A particle in an undecomino

· · A · ·
· · B C D
· E F G ·
H I J K ·

A to K are unit squares. Bound the lowest eigenvalue λ of the continuum −∇² in the lettered region, with ψ = 0 on its walls. Where is the coarse lower bound's slack?

Bounds are rounded outwards (lower ones down, upper ones up). Gaps come from the printed bounds.

Enlarging the region lowers λ, so the enclosing 5×4 box gives λ ≥ π²(1/25 + 1/16) ≥ 1.011. Rounding it into a disc of the same area 11 also lowers it (Faber–Krahn), so λ ≥ 2.4048²π/11 ≥ 1.651. Along a wall-to-wall chord of length ℓ, the kinetic energy is at least π²/ℓ² per unit probability. Summed over the axis-parallel chords through a point, 1/ℓ² is 1/16 + 1/16 = 1/8 in J; 1/16 + 1/9 = 25/144 in B, F and K; 1/9 + 1/9 = 2/9 in C and G; 1/16 + 1/4 = 5/16 in I; 1/9 + 1/4 = 13/36 in E; 1/16 + 1 = 17/16 in A and H; and no less in D. So λ ≥ π²/8 ≥ 1.233.

The inscribed 2×3 rectangle BCFGJK gives λ ≤ 13π²/36 ≤ 3.565. A better trial state mixes the normalized ground states of three rectangles, each extended by zero: u₁ on BCFGJK (2×3, level 3.565), u₂ on EFGIJK (3×2, level 3.565) and u₃ on ABFJ (1×4, level 10.49). Where they overlap, (∫uᵢuⱼ, ∫∇uᵢ·∇uⱼ) is (0.656, 1.44) for u₁u₂; (0.534, 1.65) for u₁u₃; (0.429, 0.737) for u₂u₃. These are rounded to the safe side, and ψ = 10u₁ + 10u₂ + u₃ has ∫ψ² ≥ 351.46 and ∫|∇ψ|² ≤ 1059.23, so λ ≤ 3.014.

Hersch's method gives each shared edge its own number p, and adds p∫ψ² over that edge to the energy on one side and −p∫ψ² on the other, which changes nothing in total. Each square then separates into intervals with these Robin coefficients at their ends (∞ at walls), and λ is at least the lowest square's level. The table gives each interval's two coefficients and its ground state, with rounded constants and coordinates measured within the square, and adds up the exact levels, each rounded down.

square | x ends: ground state | y ends: ground state | level ≥
A | (∞, ∞): sin(πx) | (−2.7, ∞): sinh(2.67(1−y)) | 9.869 − 7.153 = 2.716
B | (∞, 0.5): sin(1.84x) | (−1.1, 2.7): sinh(0.955(1−y) + 0.37) | 3.373 − 0.912 = 2.461
C | (−0.5, 2.7): sin(0.695(1−x) + 0.25) | (−0.2, ∞): sin(1.43(1−y)) | 0.483 + 2.050 = 2.533
D | (−2.7, ∞): sinh(2.67(1−x)) | (∞, ∞): sin(πy) | −7.153 + 9.869 = 2.716
E | (∞, −1): x | (0.1, ∞): sin(1.63(1−y)) | 2.663
F | (1, 0.3): cos(1.04x − 0.76) | (0.5, 1.1): cos(1.16y − 0.41) | 1.089 + 1.353 = 2.442
G | (−0.3, ∞): sin(1.35(1−x)) | (0.5, 0.2): cos(0.802y − 0.56) | 1.829 + 0.643 = 2.472
H | (∞, −2.7): sinh(2.67x) | (∞, ∞): sin(πy) | −7.153 + 9.869 = 2.716
I | (2.7, −0.6): sin(0.529x + 0.19) | (∞, −0.1): sin(1.50y) | 0.280 + 2.263 = 2.543
J | (0.6, 0.6): cos(1.04x − 0.52) | (∞, −0.5): sin(1.17y) | 1.089 + 1.358 = 2.447
K | (−0.6, ∞): sin(1.05(1−x)) | (∞, −0.5): sin(1.17y) | 1.108 + 1.358 = 2.466

Hence λ ≥ 2.442, set by F. Subdividing tightens this. Each row below uses the optimal p on its grid for the lower bound, and Rayleigh–Ritz with piecewise biquadratic functions for the upper one. Graded parts grow as 1:3:5:… from both ends.

parts per side | numbers p | functions | lower | upper | gap/upper | time
1 | 13 | 27 | 2.482 | 2.681 | 7.4% | 7 ms
2 equal | 70 | 141 | 2.553 | 2.656 | 3.9% | 20 ms
4 equal | 316 | 633 | 2.599 | 2.647 | 1.8% | 40 ms
8 equal | 1336 | 2673 | 2.622 | 2.644 | 0.83% | 0.1 s
8 graded | 1336 | 2673 | 2.630 | 2.642 | 0.45% | 0.1 s
16 graded | 5488 | 10977 | 2.6382 | 2.6414 | 0.12% | 0.6 s

The certificate's 2.442 closes 80% of the gap between Faber–Krahn's 1.651 and the upper bound 2.6414.

With undivided squares, the best p makes all 11 levels equal, and their Lagrange multipliers act as probabilities. On the best trial state the 11 inequalities have a total slack of 2.6414 − 2.482 ≈ 0.16. The shares, uncertified, are:

square | multiplier | trial probability | slack
F | 35.6% | 35.6% | 51.1%
G | 16.3% | 17.4% | 5.0%
J | 14.6% | 16.4% | 1.4%
B | 8.2% | 7.2% | 12.0%
K | 5.0% | 6.2% | 0.1%
C | 7.2% | 6.0% | 10.7%
E | 6.6% | 5.9% | 8.7%
I | 5.8% | 5.0% | 7.8%
A | 0.2% | 0.1% | 1.0%
D | 0.3% | 0.1% | 1.4%
H | 0.2% | 0.1% | 0.8%